How much charge puts SiH¹⁴⁺'s 1sσ level at −112.5?

An electron in ℝ³ has H = −½Δ − λ(14/r_A + 1/r_B) in atomic units, with A and B fixed 0.2 apart. 1sσ is the lowest level with axial angular momentum 0. We enclose the coupling λ at which its energy is −112.5.

Bounds are rounded outwards (lower ones down, upper ones up), and the denominator ⟨P·WP⟩ is rounded down. Gaps come from the printed bounds.

Put ξ = (r_A+r_B)/0.2, η = (r_B−r_A)/0.2 and ψ = e^(−1.5ξ)P(ξ,η). Times 2r_Ar_B, the equation becomes LP = λWP, with W = 3ξ + 2.6η ≥ 0.4 and
LP = −(ξ²−1)(P_ξξ − 3P_ξ) − 2ξ(P_ξ − 1.5P) − (1−η²)(P_ηη − 2.25P) + 2ηP_η.
L is symmetric for the weight e^(−3ξ), under which ξ and η are independent, with ⟨ξ⟩ = 4/3, ⟨ξ²⟩ = 17/9, ⟨η²⟩ = 1/3, ⟨η⁴⟩ = 1/5, ⟨η⁶⟩ = 1/7, ⟨η⁸⟩ = 1/9, ⟨η¹⁰⟩ = 1/11 and ⟨η¹²⟩ = 1/13.

λ is the lowest eigenvalue of this problem, and Temple's bound needs a floor ρ under the second. The values of 1/λ are the eigenvalues of the attraction relative to −½Δ + 112.5. For one charge Z they are (1/15)Z times 1 (once), 1/2, 1/3, …, from hydrogen's levels at m = 0. By Weyl's inequality, the sum's second is at most A's second plus B's first. So 1/λ₂ ≤ (14/15)(1/2) + (1/15)(1), and ρ = 15/8 will do. Adding the two top ones already gives λ ≥ 1.

L acts as
L(1) = 2.25 + 3ξ − 2.25η²,
L(η) = 4.25η + 3ξη − 2.25η³,
L(η²) = −2 + 8.25η² + 3ξη² − 2.25η⁴,
L(η³) = −6η + 14.25η³ + 3ξη³ − 2.25η⁵,
L(η⁴) = −12η² + 22.25η⁴ + 3ξη⁴ − 2.25η⁶,
so P = 11 + 15η + 11η² + 6η³ + 2η⁴ has LP = 2.75 + 33ξ + 27.75η + 45ξη + 42η² + 33ξη² + 51.75η³ + 18ξη³ + 19.75η⁴ + 6ξη⁴ − 13.5η⁵ − 4.5η⁶ and WP = 33ξ + 28.6η + 45ξη + 39η² + 33ξη² + 28.6η³ + 18ξη³ + 15.6η⁴ + 6ξη⁴ + 5.2η⁵.
Then ⟨P·LP⟩/⟨P·WP⟩ ≈ 2129.206/2034.646, the mean, is between 1.04647 and 1.04648, so λ ≤ 1.04648. The residual f = LP − 1.05WP is
2.75 − 1.65ξ − 2.28η − 2.25ξη + 1.05η² − 1.65ξη² + 21.72η³ − 0.9ξη³ + 3.37η⁴ − 0.3ξη⁴ − 18.96η⁵ − 4.5η⁶.
Averaged over η, f² is about 12.738 − 19.300ξ + 8.0446ξ², and its exact coefficients give ⟨f²⟩ ≤ 2.20. The variance is at most ⟨f²/W⟩/⟨P·WP⟩, and W ≥ 0.4 puts that under 2.20/(0.4×2034.646) ≤ 0.00271. Temple's bound, mean − variance/(ρ − mean), is λ ≥ 1.04647 − 0.00271/(15/8 − 1.04648) ≥ 1.0431.

Goerisch's device recovers what W ≥ 0.4 wastes: for any polynomial w, ⟨f²/W⟩ ≤ 2⟨fw⟩ − ⟨Ww²⟩ + ⟨(f−Ww)²⟩/0.4. From 5.50 at w = 0, the best w of degrees (0,1) in ξ and η gives 3.94 (λ ≥ 1.04413), (1,2) gives 1.96 (λ ≥ 1.04530), (1,4) gives 1.32 (λ ≥ 1.04568), (2,6) gives 0.491 (λ ≥ 1.04617) and (4,8) gives 0.460 (λ ≥ 1.04619).

At w = 0, dropping any term but the 11 from 11 + 15η + 11η² + 6η³ + 2η⁴ leaves only λ ≤ 1.24 without 15η, only λ ≤ 1.11 without 11η², [0.75, 1.06] without 6η³ and [1.007, 1.048] without 2η⁴.

Lehmann's method maximizes Temple's bound over all P of given degrees in ξ and η, still with ρ = 15/8. The small w has the same degrees as P, and the large w, which the gap refers to, one more in ξ and two more in η. Each row raises whichever degree turns out to help more.
degrees | λ ≥ (small w) | λ ≥ (large w) | λ ≤ | gap/λ | time
(0,0) | none | 0.468 | 1.375 | 87% | 2 ms
(0,1) | 0.593 | 0.997 | 1.102 | 10% | 3 ms
(0,2) | 0.996 | 1.037 | 1.052 | 1.4% | 4 ms
(0,3) | 1.0392 | 1.0448 | 1.0467 | 0.18% | 6 ms
(0,4) | 1.04492 | 1.04617 | 1.04642 | 0.024% | 8 ms
(1,4) | 1.046064 | 1.046265 | 1.046364 | 0.0095% | 20 ms
(1,5) | 1.046288 | 1.046342 | 1.046355 | 0.0012% | 30 ms
(2,5) | 1.0463397 | 1.0463494 | 1.0463532 | 0.00036% | 80 ms
(2,6) | 1.04634761 | 1.04635195 | 1.04635296 | 9.7×10⁻⁵% | 0.1 s

By scaling, charges 14 and 1 at the distance 0.2λ have the energy (−112.5)/λ². By the virial theorem, distance times energy falls as they part, so SiH¹⁴⁺ at 0.2 has 1sσ above (−112.5)/1.046351 ≥ −107.6.